Making a bootstrap see the offset charge of a loop of three Josephson junctions

Superconducting islands 1 and 2 and the ground, 0, are joined by the junctions 1–0, 1–2 (flux phase π) and 2–0 (area 0.75). A junction of the default area, 1, has capacitance C and Josephson energy 0.25, in units of e²/2C. A further capacitance C joins each of 1–0 and 2–0. H = 4(n − g)ᵀc⁻¹(n − g) + V, where c is the capacitance matrix in units of C, nⱼ = −i ∂/∂φⱼ counts Cooper pairs, with no cut-off, the offset charges are g = (0.25, 0.25), and
  V = −0.25 cos φ₁ − 0.1875 cos φ₂ + 0.25 cos(φ₁ − φ₂).
Bound the ground energy E₀.

Bounds, including those on the charging energy, ε and the shift, are rounded outwards (lower ones down, upper ones up). Gaps and percentages come from the printed numbers.

Here c = [3, −1; −1, 2.75], so the charging energy at g = 0 is (44n₁² + 32n₁n₂ + 48n₂²)/29. With the offsets it is (176n₁² + 128n₁n₂ + 192n₂² − 120n₁ − 128n₂ + 31)/116. With uⱼ = exp(iφⱼ), n − g has the same commutators as n, so squares alone can't prove more than the ground energy at g = 0. But charges are integers, which makes each of these products P nonnegative:
  n₁(n₁ − 1), n₂(n₂ − 1), (n₁ + n₂)(n₁ + n₂ − 1), (n₁ − n₂)(n₁ − n₂ − 1)

Subtracting
  0.2n₁(n₁ − 1) + 0.3n₂(n₂ − 1) + 0.7(n₁ + n₂)(n₁ + n₂ − 1)
leaves the charging energy (358n₁² − 172n₁n₂ + 380n₂² − 78n₁ − 60n₂ + 155)/580, which is at least 0.2524 for all real n. Its offset can only raise the energy, so E₀ ≥ 0.2524 + min ε, where ε is the local energy of any exp F under (179n₁² − 86n₁n₂ + 190n₂²)/290 + V. Take
  F = 0.27 cos φ₁ + 0.17 cos φ₂ − 0.13 cos(φ₁ − φ₂)
  ∂₁F = −0.27 sin φ₁ + 0.13 sin(φ₁ − φ₂)
  ∂₂F = −0.17 sin φ₂ − 0.13 sin(φ₁ − φ₂)
  ε = (−262296 − 380414 cos φ₁ − 285656 cos φ₂ + 130491 cos 2φ₁ − 39474 cos(φ₁ + φ₂) + 306474 cos(φ₁ − φ₂) + 54910 cos 2φ₂ − 155844 cos(2φ₁ − φ₂) − 102986 cos(φ₁ − 2φ₂) + 76895 cos(2φ₁ − 2φ₂))/5800000
A sum of squares proves ε ≥ −0.126, so E₀ ≥ 0.1264. On the charge states (−1, 1), (0, 0), (0, 1), (1, −1), (1, 0),
  H = [263/116, 0.125, −0.125, 0, 0; 0.125, 31/116, −0.09375, 0.125, −0.125; −0.125, −0.09375, 95/116, 0, 0.125; 0, 0.125, 0, 279/116, −0.09375; 0, −0.125, 0.125, −0.09375, 0.75],
and the vector (−0.05, 1, 0.1, −0.05, 0.2) gives E₀ ≤ 0.2195.

Level L imposes ⟨O†O⟩ ≥ 0 on products of up to L of V's exponentials, or up to L − 1 and one charge, and ⟨O†PO⟩ ≥ 0 on products of up to L − 1. The duals are checked exactly. The gap is the distance to the best upper bound, relative to the shift E₀(g) − E₀(0) ≈ 0.251.

L | free moments | lower bound without P | with P | gap | seconds
1 | 20 | −0.070 | 0.145 | 0.26 | 0.03
2 | 98 | −0.04069 | 0.21042 | 0.0022 | 0.4
3 | 248 | −0.0405144 | 0.2109741 | 8.4×10⁻⁶ | 7

A trial state with all |nⱼ| ≤ 15 gives E₀ ≤ 0.2109762. At g = 0, the last bound without P and a similar trial state put E₀(0) in [−0.0405144, −0.0405135], so the shift lies in [0.2514876, 0.2514906]. At level 2 the heaviest term with P is about 0.58 O†PO, with P = (n₁ + n₂)(n₁ + n₂ − 1) and O ≈ 1 − 0.1u₂, rounded to tenths and without any smaller terms.

kept at level 2 (selected cases) | lower bound | part of the full gain
no P | −0.0407 | 0%
only ⟨P⟩ ≥ 0 | 0.1839 | 89.4%
only single islands' P | 0.2058 | 98.2%
only P = n₁(n₁ − 1) | 0.0376 | 31.2%
only P = n₂(n₂ − 1) | 0.0471 | 35.0%
only P = (n₁ + n₂)(n₁ + n₂ − 1) | 0.1804 | 88.1%
everything | 0.2104 | 100%

The last optimum without P has ⟨n⟩ = g, and its least ⟨P⟩ is ⟨(n₁ + n₂)(n₁ + n₂ − 1)⟩ = −0.24, which no integer charge allows.

As the first offset varies, with the products P shifted to follow it:

g₁ | E₀, from level 2 and a trial state
0 | [0.05931, 0.05961]
0.2 | [0.16749, 0.16798]
0.4 | [0.32980, 0.33011]
0.6 | [0.17910, 0.17959]
0.8 | [0.06368, 0.06401]